The quantum defect of the 1s np series around a charge 3 with an inner particle of mass 4 and charge −2

In atomic units and in the continuum, with a fixed centre, H = p₁²/8 + p₂²/2 − 6/r₁ − 3/r₂ + 2/r₁₂. Write its levels with L = 1 and odd parity as −72 + εₙ, for n = 2, 3, …, and bound εₙ.

Final and intermediate bounds are rounded outwards (lower ones down, upper ones up), with their coefficients rounded in the safe direction. Gaps come from the printed bounds.

1. Projection. Let P put particle 1 in e^(−24r), at −72. States orthogonal to P lie above −18 − 9/2 = −45/2 even without repulsion. As ⟨r₁²⟩ = 1/192 ≤ 0.0722², Pr₁₂P ≤ √(r² + 0.0722²)P, with r = r₂. By Cauchy–Schwarz 1/r₁₂ ≥ P(Pr₁₂P)⁻¹P, so the εₙ lie above the p levels of V = −3/r + 2/√(r² + 0.0722²).

2. Tangents. With y = r/0.0722, the repulsion is 0.1444f(y)/r², where f = y²/√(1 + y²). Its slope y(y² + 2)/(1 + y²)^(3/2) rises until y = √2 and then stays above 1, so f lies above its tangents of slope at most 1, whose coefficients are rounded down here. Each gives a Coulomb potential with a 1/r² term, which is solved by lowering ℓ and n by some δ. The rows include the best of six tangents tried.
At y = 8/15, the line 0.836y − 0.196 gives V ≥ −1.328/r − 0.0284/r², δ = 1.5 − √(1.5² − 0.0568) ≤ 0.0191 and ε₂ ≥ −1.328²/(2·1.9809²) ≥ −0.22472.
At y = 3/4, the line 0.984y − 0.288 gives V ≥ −1.032/r − 0.0416/r², δ = 1.5 − √(1.5² − 0.0832) ≤ 0.0280 and ε₂ ≥ −1.032²/(2·1.972²) ≥ −0.13694.
At y² = (√5 − 1)/2, the line y − 0.301 gives V ≥ −1/r − 0.0435/r², δ = 1.5 − √(1.5² − 0.087) ≤ 0.0293 and ε₂ ≥ −1²/(2·1.9707²) ≥ −0.12875.

3. Trial states. The cloud of e^(−24r) has the potential 1/r − (24 + 1/r)e^(−48r) < 1/r. So outer orbitals of charge 1 give εₙ ≤ −1/(2n²), by min–max. In particular ε₂ ≤ −1/8 = −0.125.

Result: −0.12875 ≤ ε₂ ≤ −0.125. Relative to the fully screened binding energy, 1/8, the gaps are 79.8% (slope 0.836), 9.6% (slope 0.984) and 3.0% (slope 1). Higher up, with the best of these lines each time:
−0.0567 ≤ −1²/(2·2.9707²) ≤ ε₃ ≤ −1/18 ≤ −0.0555
−0.03172 ≤ −1²/(2·3.9707²) ≤ ε₄ ≤ −1/32 = −0.03125
−0.01403 ≤ −1²/(2·5.9707²) ≤ ε₆ ≤ −1/72 ≤ −0.01388
−0.0012537 ≤ −1²/(2·19.9707²) ≤ ε₂₀ ≤ −1/800 = −0.00125
Every member's quantum defect lies between 0 and 0.0293.

Second case. With a fixed centre, H = p₁²/8 + p₂²/2 − 8/r₁ − 4/r₂ + 2/r₁₂. Write its levels with L = 1 and odd parity as −128 + εₙ, for n = 2, 3, …, and bound εₙ.

1. Projection. Let P put particle 1 in e^(−32r), at −128. States orthogonal to P lie above −32 − 8 = −40 even without repulsion. As ⟨r₁²⟩ = 3/1024 ≤ 0.0542², Pr₁₂P ≤ √(r² + 0.0542²)P, with r = r₂. By Cauchy–Schwarz 1/r₁₂ ≥ P(Pr₁₂P)⁻¹P, so the εₙ lie above the p levels of V = −4/r + 2/√(r² + 0.0542²).

2. Tangents. With y = r/0.0542, the repulsion is 0.1084f(y)/r², where f = y²/√(1 + y²).
At y = 8/15, the line 0.836y − 0.196 gives V ≥ −2.328/r − 0.0213/r², δ = 1.5 − √(1.5² − 0.0426) ≤ 0.0143 and ε₂ ≥ −2.328²/(2·1.9857²) ≥ −0.6873.
At y = 3/4, the line 0.984y − 0.288 gives V ≥ −2.032/r − 0.0313/r², δ = 1.5 − √(1.5² − 0.0626) ≤ 0.0211 and ε₂ ≥ −2.032²/(2·1.9789²) ≥ −0.5272.
At y² = (√5 − 1)/2, the line y − 0.301 gives V ≥ −2/r − 0.0327/r², δ = 1.5 − √(1.5² − 0.0654) ≤ 0.0220 and ε₂ ≥ −2²/(2·1.978²) ≥ −0.5112.

3. Trial states. The cloud of e^(−32r) has the potential 1/r − (32 + 1/r)e^(−64r) < 1/r. So outer orbitals of charge 2 give εₙ ≤ −2/n², by min–max. In particular ε₂ ≤ −1/2 = −0.5.

Result: −0.5112 ≤ ε₂ ≤ −0.5. Relative to the fully screened binding energy, 1/2, the gaps are 37.5% (slope 0.836), 5.4% (slope 0.984) and 2.2% (slope 1). Higher up, with the best of these lines each time:
−0.2256 ≤ −2²/(2·2.978²) ≤ ε₃ ≤ −2/9 ≤ −0.2222
−0.1264 ≤ −2²/(2·3.978²) ≤ ε₄ ≤ −1/8 = −0.125
−0.05597 ≤ −2²/(2·5.978²) ≤ ε₆ ≤ −1/18 ≤ −0.05555
−0.005012 ≤ −2²/(2·19.978²) ≤ ε₂₀ ≤ −1/200 = −0.005
Every member's quantum defect lies between 0 and 0.0220.